A one-dimensional cluster A₃B with contact forces

The real line holds three bosons A of mass 1 and one particle B of mass 9. H = Σpᵢ²/2mᵢ + Σgᵢⱼδ(xᵢ − xⱼ) over six pairs (ħ = 1), where g(AA) = 0 and g(AB) = −1. Is A₃B stable, and where is the bottom E of its spectrum?

Decimal bounds, including those on the margin of stability, are rounded outwards (lower ones down, upper ones up). Percentages come from the printed bounds.

A pair of reduced mass μ has the cusp exp(−κ|x|), with κ = −μg: κ(AA) = 0 × 1/2 = 0 and κ(AB) = 1 × 9/10 = 9/10. So AB is bound at −½ × 9/10 × 1 = −9/20.

Hall–Post: the internal kinetic energy is the sum of the pairs' relative ones with weights (mᵢ + mⱼ)/12, and each weight divides that pair's energy. That gives E ≥ −3 × (9/20)/(5/6) = −81/50 = −1.6200.

Barta: E is at least the least Hψ/ψ of any positive ψ. The product ψ of the six cusps cancels every δ, and decays in each gap at the rate a = Σκ of the pairs spanning it. With vᵢ = −∂ᵢ ln ψ/mᵢ, the two orderings up to reflection have
ordering | a | v | Hψ/ψ = −Σ½mv² | probability
AAAB | 9/10, 9/5, 27/10 | −9/10, −9/10, −9/10, 3/10 | −81/200 − 81/200 − 81/200 − 81/200 = −81/50 | 1/4
AABA | 9/10, 9/5, 9/10 | −9/10, −9/10, 1/10, 9/10 | −81/200 − 81/200 − 9/200 − 81/200 = −63/50 | 3/4
The least value, in AAAB, proves E ≥ −81/50 = −1.6200. The probabilities go as 1/Πa, and averaging gives E ≤ −27/20 = −1.3500.

The v need not be a gradient. Squaring ∂ᵢ + mᵢvᵢ proves E ≥ −max Σ½mv² whenever the separation speeds of two neighbours, before and after their exchange, add up to at least −2g: 0 for AA and 2 for AB. The optimum rounds to this, with v reversed and negated in mirror images.
ordering | v | Σ½mv²
AAAB | −0.82, −0.82, −0.82, 0.28 | 1.3614
AABA | −0.91, −0.91, 0.09, 0.99 | 1.3546
In AABA, for instance, AA has 2 × 0 = 0, AB has 1 + 1 = 2 with ABAA and BA has 0.9 + 1.1 = 2 with AAAB. Hence E ≥ −1.3614.

For an upper bound, let the rate in a gap depend freely on the two groups that it separates: a = 0.93 for A–A₂B, 2.6 for B–A₃ and 1.8 for A₂–AB.
ordering | probability | v | Σ½mv² | contacts Σga
AAAB | 0.2635 | −0.93, −0.87, −0.8, 13/45 | 1.506 | −2.6
AABA | 0.7365 | −0.93, −0.87, 29/300, 0.93 | 1.285 | −1.8 − 0.93 = −2.73
The unrounded entries give E ≤ −1.3521, and sums of 3, 8 and 24 such functions, with identical particles told apart and then symmetrized, give −1.3532, −1.3537 and −1.3538 (0.72 s).

Against E ≤ −1.3538, relative gaps are 20% for Hall–Post, 20% for Barta and 0.20% for the unrounded v, whose bound is −1.3565 (8 ms). Uncertified, the optimum's multipliers (and the trial state) give probability 0.713 (0.728) to AABA and 0.287 (0.272) to AAAB, while ⟨δ⟩ is 0.45 (0.46) for AA and 0.90 (0.90) for AB.

The same bound on the fragments gives thresholds of at least −0.9023 for A + A₂B, −9/20 for A₂ + AB and 0 for B + A₃. So A₃B is stable, by at least 0.4515, or about 33% of |E|.